A particle in a floor plan of 14 rectangles

· · A B · ·
C D E F G H
I J K L · ·
· M N · · ·

The columns are 1, 3, 2, 1, 1 and 1 wide, and the rows, from the top, 2, 2, 1 and 3 high. Bound the lowest eigenvalue λ of the continuum −∇² in the lettered region, with ψ = 0 on its walls. How much does λ rise when one rectangle is removed?

Bounds, including those on each rise, are rounded outwards (lower ones down, upper ones up). Gaps and rises come from the printed bounds.

Enlarging the region lowers λ, so the enclosing 9×8 box gives λ ≥ π²(1/81 + 1/64) ≥ 0.2760. Rounding it into a disc of the same area 46 also lowers it (Faber–Krahn), so λ ≥ 2.4048²π/46 ≥ 0.3949. Along a wall-to-wall chord of length ℓ, the kinetic energy is at least π²/ℓ² per unit probability. Summed over the axis-parallel chords through a point, 1/ℓ² is 1/81 + 1/64 = 145/5184 in E; 1/64 + 1/49 = 113/3136 in K; 1/81 + 1/36 = 13/324 in D; 1/49 + 1/36 = 85/1764 in J; 1/81 + 1/25 = 106/2025 in F; 1/64 + 1/25 = 89/1600 in N; and no less in A, B, C, G, H, I, L and M. So λ ≥ 145π²/5184 ≥ 0.2760.

The inscribed 5×6 rectangle DEJKMN gives λ ≤ 61π²/900 ≤ 0.6690. A better trial state mixes the normalized ground states of three rectangles, each extended by zero: u₁ on DEJKMN (5×6, level 0.6690), u₂ on CDEFIJKL (7×3, level 1.299) and u₃ on ABEFKL (3×5, level 1.492). Where they overlap, (∫uᵢuⱼ, ∫∇uᵢ·∇uⱼ) is (0.572, 0.273) for u₁u₂; (0.131, −0.0835) for u₁u₃; (0.364, 0.218) for u₂u₃. These are rounded to the safe side, and ψ = 10u₁ + u₂ + 2u₃ has ∫ψ² ≥ 123.136 and ∫|∇ψ|² ≤ 77.159, so λ ≤ 0.6267.

Hersch's method gives each shared edge its own number p, and adds p∫ψ² over that edge to the energy on one side and −p∫ψ² on the other, which changes nothing in total. Each rectangle then separates into intervals with these Robin coefficients at their ends (∞ at walls), and λ is at least the lowest rectangle's level. The table gives each interval's two coefficients and its ground state, with rounded constants and coordinates measured within the rectangle, and adds up the exact levels, each rounded down.

rectangle | x ends: ground state | y ends: ground state | level ≥
A | (∞, 0.65): sin(1.06x) | (−0.84, ∞): sinh(0.765(2−y)) | 1.124 − 0.585 = 0.539
B | (−0.65, ∞): sin(0.990(1−x)) | (−0.77, ∞): sinh(0.672(2−y)) | 0.979 − 0.452 = 0.527
C | (∞, −0.97): sin(0.299x) | (−0.16, ∞): sin(0.668(2−y)) | 0.089 + 0.445 = 0.534
D | (0.97, −0.13): sin(0.286x + 0.29) | (−0.16, ∞): sin(0.668(2−y)) | 0.081 + 0.445 = 0.526
E | (0.13, 0.57): cos(0.531x − 0.24) | (−0.02, 0.84): sin(0.498(2−y) + 0.53) | 0.281 + 0.247 = 0.528
F | (−0.57, 1.4): sin(0.158(1−x) + 0.11) | (0.49, 0.77): cos(0.713y − 0.60) | 0.025 + 0.508 = 0.533
G | (−1.4, 1.57): sinh(1.39(1−x) + 1.4) | (∞, ∞): sin(πy/2) | −1.931 + 2.467 = 0.536
H | (−1.57, ∞): sinh(1.38(1−x)) | (∞, ∞): sin(πy/2) | −1.918 + 2.467 = 0.549
I | (∞, −1.65): sinh(1.49x) | (∞, 0.16): sin(1.67y) | −2.223 + 2.777 = 0.554
J | (1.65, 0.07): sin(0.478x + 0.28) | (0.15, 0.16): cos(0.550y − 0.27) | 0.228 + 0.302 = 0.530
K | (−0.07, 1.27): sin(0.523(2−x) + 0.39) | (0.26, 0.02): cos(0.510y − 0.47) | 0.274 + 0.260 = 0.534
L | (−1.27, ∞): sinh(0.925(1−x)) | (∞, −0.49): sin(1.18y) | −0.856 + 1.382 = 0.526
M | (∞, 0.15): sin(0.605x) | (∞, −0.15): sin(0.405y) | 0.365 + 0.164 = 0.529
N | (−0.15, ∞): sin(0.676(2−x)) | (∞, −0.26): sin(0.265y) | 0.457 + 0.070 = 0.527

Hence λ ≥ 0.526, set by D and L. Subdividing tightens this. Each row below uses the optimal p on its grid for the lower bound, and Rayleigh–Ritz with piecewise biquadratic functions for the upper one. Graded parts grow as 1:3:5:… from both ends.

parts per side | numbers p | functions | lower | upper | gap/upper | time
1 | 18 | 37 | 0.530 | 0.575 | 7.8% | 9 ms
2 equal | 92 | 185 | 0.546 | 0.570 | 4.2% | 20 ms
4 equal | 408 | 817 | 0.556 | 0.568 | 2.1% | 50 ms
8 equal | 1712 | 3425 | 0.5619 | 0.5667 | 0.85% | 0.2 s
8 graded | 1712 | 3425 | 0.5637 | 0.5663 | 0.46% | 0.3 s
16 graded | 7008 | 14017 | 0.56545 | 0.56616 | 0.13% | 1.0 s

The certificate's 0.526 closes 77% of the gap between Faber–Krahn's 0.3949 and the upper bound 0.56616.

Removing a rectangle can only raise λ. The same method encloses the new level, here for seven of the rectangles, favouring the well-occupied ones, beside the (uncertified) probability that each held before. Rises are measured from [0.56545, 0.56616].

removed | probability | lower | upper | rise
A | 0.9% | 0.5959 | 0.5967 | 5.2% to 5.6%
C | 0.3% | 0.5858 | 0.5871 | 3.4% to 3.9%
D | 16% | 0.9407 | 0.9425 | 66% to 67%
E | 14% | 0.8251 | 0.8272 | 45% to 47%
J | 19% | 1.085 | 1.091 | 91% to 93%
K | 11% | 0.9852 | 0.9897 | 74% to 76%
M | 24% | 0.9208 | 0.9244 | 62% to 64%